Mean-field theory and entanglement in the XXZ model on an open chain of four sites

Each site has a spin ½ with Pauli matrices X, Y, Z, and a string is a product of these. Is the lowest energy of a product of single-site states also a lower bound on the lowest eigenvalue E₀?
  (a) H = −2X₁X₂ − 2Y₁Y₂ − 2X₂X₃ − 2Y₂Y₃ − 2X₃X₄ − 2Y₃Y₄ + 2Z₁Z₂ − 3Z₂Z₃ + 2Z₃Z₄
  (b) H = 2X₁X₂ + 2Y₁Y₂ + X₂X₃ + Y₂Y₃ + 2X₃X₄ + 2Y₃Y₄ + Z₁Z₂ − Z₂Z₃ + Z₃Z₄

Bounds are rounded outwards (lower ones down, upper ones up). Percentages come from the rounded numbers as printed.

(a) Such a product, with Bloch vectors (xᵢ, yᵢ, zᵢ), has the energy E = −2x₁x₂ − 2y₁y₂ − 2x₂x₃ − 2y₂y₃ − 2x₃x₄ − 2y₃y₄ + 2z₁z₂ − 3z₂z₃ + 2z₃z₄. Each vector has length at most 1, so with one Lagrange multiplier for each site,
  L = 2(x₁² + y₁² + z₁²) + 5(x₂² + y₂² + z₂²) + 5(x₃² + y₃² + z₃²) + 2(x₄² + y₄² + z₄²) ≤ 14,
and completing the squares gives
  2E + L = 2(x₁ − x₂)² + 2(−x₃ + x₄)² + 2(y₁ − y₂)² + 2(−y₃ + y₄)² + 2(z₁ + z₂)² + 3(z₂ − z₃)² + 2(z₃ + z₄)² + (1/3)(3x₂ − 2x₃)² + (5/3)x₃² + (1/3)(3y₂ − 2y₃)² + (5/3)y₃².
So every product of single-site states, and every mixture of them, has E ≥ −7.

Now allow entanglement, and start from the state with X₁X₂ = X₃X₄ = 1, Z₁Z₂ = Z₃Z₄ = −1. With c = cos θ and s = sin θ, U = exp(iθG/2) has U†PU = cP + i·sPG if P anticommutes with G. Apply U in turn for
  G = X₁Y₂Z₃, c₁ = 12/13, s₁ = 5/13
  G = Y₂Z₃X₄, c₂ = 40/41, s₂ = −9/41
Only products of the fixed strings have nonzero means in the starting state, so ⟨X₁X₂⟩ = ⟨X₃X₄⟩ = c₁c₂ = 480/533, ⟨Y₁Y₂⟩ = ⟨Y₃Y₄⟩ = c₁ = 12/13, ⟨X₂X₃⟩ = 0, ⟨Y₂Y₃⟩ = −c₁s₂ = 108/533, ⟨Z₁Z₂⟩ = ⟨Z₃Z₄⟩ = −c₂ = −40/41, ⟨Z₂Z₃⟩ = s₁c₂ = 200/533. This gives ⟨H⟩ = −2·(480/533) − 2·(12/13) − 2·(108/533) − 2·(480/533) − 2·(12/13) + 2·(−40/41) − 3·(200/533) + 2·(−40/41) = −6784/533 ≤ −12.7279. That is 82% deeper than the bound on products. So mean-field theory gives no lower bound, and every ground state is entangled.

On any set of mutually anticommuting strings P, Σ⟨P⟩² ≤ 1, because the operator Σ⟨P⟩P has the mean Σ⟨P⟩² and squares to that same number. These inequalities can be added with weights. The weighted sets
  2 × {Y₁Y₂, X₂X₃}
  3 × {X₂X₃, Z₁Z₂}
  3 × {X₁X₂, Z₂Z₃}
  1 × {Y₁Y₂, Z₂Z₃}
  2 × {Y₂Y₃, X₃X₄}
  1 × {X₃X₄, Z₂Z₃}
  3 × {Y₂Y₃, Z₃Z₄}
  3 × {Y₃Y₄, Z₂Z₃}
add up to 3⟨X₁X₂⟩² + 3⟨Y₁Y₂⟩² + 5⟨X₂X₃⟩² + 5⟨Y₂Y₃⟩² + 3⟨X₃X₄⟩² + 3⟨Y₃Y₄⟩² + 3⟨Z₁Z₂⟩² + 8⟨Z₂Z₃⟩² + 3⟨Z₃Z₄⟩² ≤ 18. By Cauchy–Schwarz, with each squared coupling divided by its coefficient in that sum,
  ⟨H⟩² ≤ 18·(4/3 + 4/3 + 4/5 + 4/5 + 4/3 + 4/3 + 4/3 + 9/8 + 4/3) = 3861/20,
so all states have ⟨H⟩ ≥ −13.8943.

Hence −13.8943 ≤ E₀ ≤ −12.7279, a gap of 9.2% of the trial energy's depth below the spectrum's mean (at 0). Numerically (uncertified) E₀ ≈ −12.8145, so the lower bound has 93% of the slack.

(b) Here E = 2x₁x₂ + 2y₁y₂ + x₂x₃ + y₂y₃ + 2x₃x₄ + 2y₃y₄ + z₁z₂ − z₂z₃ + z₃z₄. With
  L = 2(x₁² + y₁² + z₁²) + 3(x₂² + y₂² + z₂²) + 3(x₃² + y₃² + z₃²) + 2(x₄² + y₄² + z₄²) ≤ 10,
we have
  2E + L = 2(x₁ + x₂)² + (x₂ + x₃)² + 2(x₃ + x₄)² + 2(y₁ + y₂)² + (y₂ + y₃)² + 2(y₃ + y₄)² + (1/2)(2z₁ + z₂)² + (1/2)(z₃ + 2z₄)² + (1/10)(5z₂ − 2z₃)² + (21/10)z₃².
So every product of single-site states has E ≥ −5.

Now allow entanglement, and take the state with X₁X₂ = Y₁Y₂ = X₃X₄ = Y₃Y₄ = −1. Only products of the fixed strings have nonzero means, so ⟨X₂X₃⟩ = ⟨Y₂Y₃⟩ = ⟨Z₂Z₃⟩ = 0, ⟨Z₁Z₂⟩ = ⟨Z₃Z₄⟩ = −1. This gives ⟨H⟩ = 2·(−1) + 2·(−1) + 2·(−1) + 2·(−1) − 1 − 1 = −10. That is 100% deeper than the bound on products, so the ground state is entangled.

The weighted sets
  2 × {Y₁Y₂, X₂X₃}
  1 × {X₂X₃, Z₁Z₂}
  2 × {X₁X₂, Z₂Z₃}
  2 × {Y₂Y₃, X₃X₄}
  1 × {Y₂Y₃, Z₃Z₄}
  2 × {Y₃Y₄, Z₂Z₃}
add up to 2⟨X₁X₂⟩² + 2⟨Y₁Y₂⟩² + 3⟨X₂X₃⟩² + 3⟨Y₂Y₃⟩² + 2⟨X₃X₄⟩² + 2⟨Y₃Y₄⟩² + ⟨Z₁Z₂⟩² + 4⟨Z₂Z₃⟩² + ⟨Z₃Z₄⟩² ≤ 10. By Cauchy–Schwarz,
  ⟨H⟩² ≤ 10·(4/2 + 4/2 + 1/3 + 1/3 + 4/2 + 4/2 + 1 + 1/4 + 1) = 655/6,
so all states have ⟨H⟩ ≥ −10.4483.

Hence −10.4483 ≤ E₀ ≤ −10, a gap of 4.5% of the trial energy's depth below the spectrum's mean (at 0). Numerically E₀ ≈ −10.1964, so the lower bound has 56% of the slack.